Building a superpotential for a Cornell potential with a Gaussian contact term for bottom–charm mesons, one function at a time

In the continuum in three dimensions, H = −0.4∇² + V(r), in GeV and GeV⁻¹, for a reduced mass of 1.25, with V(r) = −0.5/r + 0.18r + 0.2e^(−r²). Bound the lowest level E with ℓ = 2 and with ℓ = 4 by factorizing H. Errors are relative to the kinetic energy.

Bounds are rounded outwards (lower ones down, upper ones up). Errors come from the printed numbers, unless stated otherwise.

For ℓ = 2 and any φ(r), let A = d/dr − 3/r + φ. On reduced radial functions H = 0.4A†A + L, where L = V + 0.4(φ′ + 6φ/r − φ²), so E ≥ inf L (Barta), as A†A ≥ 0. If the solution of Au = 0 has a finite norm and energy, it gives the upper bound ⟨L⟩. Maximizing inf L is a convex problem. Of 32 candidate terms, each step adds the one that does best and can be rounded and proved in interval arithmetic, with near ties going to the shorter formula. A few of the others, picked by rank, are compared with it, using unrounded and uncertified optima. The tables give each step's bounds, L at a few radii, and the time to round and prove the lower bound. Errors are measured from the middle of the node count's interval.

1. Alone, √(1 + r) leaves an error of 7.3%. Using a constant instead would make it 2.7 times as large, and using 1/(10 + r) instead would make it 3.7 times as large. With φ = 0.47√(1 + r), L = −0.5/r − 0.08836 + 0.09164r + 1.128√(1 + r)/r + 0.094/√(1 + r) + 0.2e^(−r²) ≥ 0.816, tightest at r ≈ 3.3. Here u = r³ exp(−47(1 + r)^(3/2)/150).
2. Adding r/√(100 + r²) removes 93% of the error. That gain would be 98% as large with r/(100 + r²), 81% with √(10 + r) and under 1% with 1/r. With φ = 0.26√(1 + r) + 1.337r/√(100 + r²), L = −0.5/r − 0.02704 + 0.15296r + 0.624√(1 + r)/r + 0.052/√(1 + r) − 0.278096r√(1 + r)/√(100 + r²) + 3.7436/√(100 + r²) − 0.7150276r²/(100 + r²) − 0.5348r²/(100 + r²)^(3/2) + 0.2e^(−r²) ≥ 0.8422, tightest at r ≈ 2.6 and 5.2. Here u = r³ exp(−13(1 + r)^(3/2)/75 − 1.337√(100 + r²)).
3. Adding r/(1 + r²) removes 43% of the error. That gain would be 81% as large with r/√(4 + r²), 65% with r e^(−0.5r) and under 1% with 1/r. With φ = 0.36√(1 + r) + 0.88r/√(100 + r²) − 0.243r/(1 + r²), φ′ = 0.18/√(1 + r) + 88/(100 + r²)^(3/2) + 0.243(1 + r)(r − 1)/(1 + r²)² and L ≥ 0.8431, tightest at r ≈ 2.1 and 4.3.
4. Adding r e^(−r) removes 92% of the error. That gain would be 86% as large with r e^(−0.25r²). With φ = 0.461√(1 + r) + 0.537r/√(100 + r²) − 0.7794r/(1 + r²) + 0.3758r e^(−r), φ′ = 0.2305/√(1 + r) + 53.7/(100 + r²)^(3/2) + 0.7794(1 + r)(r − 1)/(1 + r²)² + 0.3758(1 − r)e^(−r) and L ≥ 0.844184, tightest at r ≈ 1.9, 3.2 and 5.0.

A validated node count gives 0.844283342 < E < 0.844283343, with a kinetic energy near 0.386.
step | lower | error | upper | error | L(1) | L(2.4) | L(3.4) | L(4.5) | L(6) | time
1 | 0.816 | 7.3% | 0.8466 | 0.60% | 1.239 | 0.841 | 0.817 | 0.841 | 0.911 | 30 ms
2 | 0.8422 | 0.54% | 0.844329 | 0.012% | 0.9445 | 0.8426 | 0.8430 | 0.8427 | 0.8432 | 70 ms
3 | 0.8431 | 0.31% | 0.8442923 | 0.0023% | 0.8893 | 0.8436 | 0.8438 | 0.8432 | 0.8487 | 0.1 s
4 | 0.844184 | 0.026% | 0.84428390 | 0.00014% | 0.84695 | 0.844249 | 0.844195 | 0.844233 | 0.844793 | 0.2 s

Refitting without one term multiplies the final unrounded error by ∞ (√(1 + r)), 28 (r/√(100 + r²)), 15 (r/(1 + r²)) and 11 (r e^(−r)). At step 4 the dual optimum (uncertified), the lowest-energy distribution that these terms can't rule out, puts probabilities 0.012, 0.145, 0.602 and 0.241 at r ≈ 1.28, 1.90, 3.20 and 5.04. Its ⟨r⟩ ≈ 3.43 and ⟨V⟩ ≈ 0.458 compare with the true 3.43 and 0.458.

For ℓ = 4, L = V + 0.4(φ′ + 10φ/r − φ²).

1. Alone, √(1 + r) leaves an error of 4.9%. Using a constant instead would make it 2.6 times as large, and using 1/(20 + r) instead would make it 3.4 times as large. With φ = 0.46√(1 + r), L = −0.5/r − 0.08464 + 0.09536r + 1.84√(1 + r)/r + 0.092/√(1 + r) + 0.2e^(−r²) ≥ 1.23, tightest at r ≈ 4.8. Here u = r⁵ exp(−23(1 + r)^(3/2)/75).
2. Adding r/(400 + r²) removes 97% of the error. That gain would be about as large with r e^(−0.0025r²). With φ = 0.214√(1 + r) + 51.17r/(400 + r²), L = −0.5/r − 0.0183184 + 0.1616816r + 0.856√(1 + r)/r + 0.0428/√(1 + r) − 8.760304r√(1 + r)/(400 + r²) + 225.148/(400 + r²) − 1088.28356r²/(400 + r²)² + 0.2e^(−r²) ≥ 1.25331, tightest at r ≈ 3.9 and 6.4. Here u = r⁵ (400 + r²)^(−25.585) exp(−107(1 + r)^(3/2)/750).
3. Adding 1/(20 + r) removes 72% of the error. That gain would be 99% as large with r e^(−0.25r²). With φ = 0.485√(1 + r) + 19.16r/(400 + r²) − 7.198/(20 + r), φ′ = 0.2425/√(1 + r) − 19.16(20 + r)(r − 20)/(400 + r²)² + 7.198/(20 + r)² and L ≥ 1.25375, tightest at r ≈ 3.9 and 6.1.

A validated node count gives 1.253924678 < E < 1.253924679, with a kinetic energy near 0.491.
step | lower | error | upper | error | L(2) | L(3.7) | L(4.8) | L(6) | L(8) | time
1 | 1.23 | 4.9% | 1.2560 | 0.42% | 1.506 | 1.254 | 1.230 | 1.250 | 1.336 | 20 ms
2 | 1.25331 | 0.13% | 1.2539303 | 0.0011% | 1.2802 | 1.25340 | 1.25357 | 1.25342 | 1.25651 | 70 ms
3 | 1.25375 | 0.036% | 1.25392525 | 0.00012% | 1.26191 | 1.25376 | 1.25382 | 1.25377 | 1.25536 | 0.1 s

At step 2 the dual optimum (uncertified), the lowest-energy distribution that these terms can't rule out, puts probabilities 0.63 and 0.37 at r ≈ 3.92 and 6.42. Its ⟨r⟩ ≈ 4.85 and ⟨V⟩ ≈ 0.763 compare with the true 4.85 and 0.763.

These factorizations alone put the excitation energy between 0.40946 and 0.40975.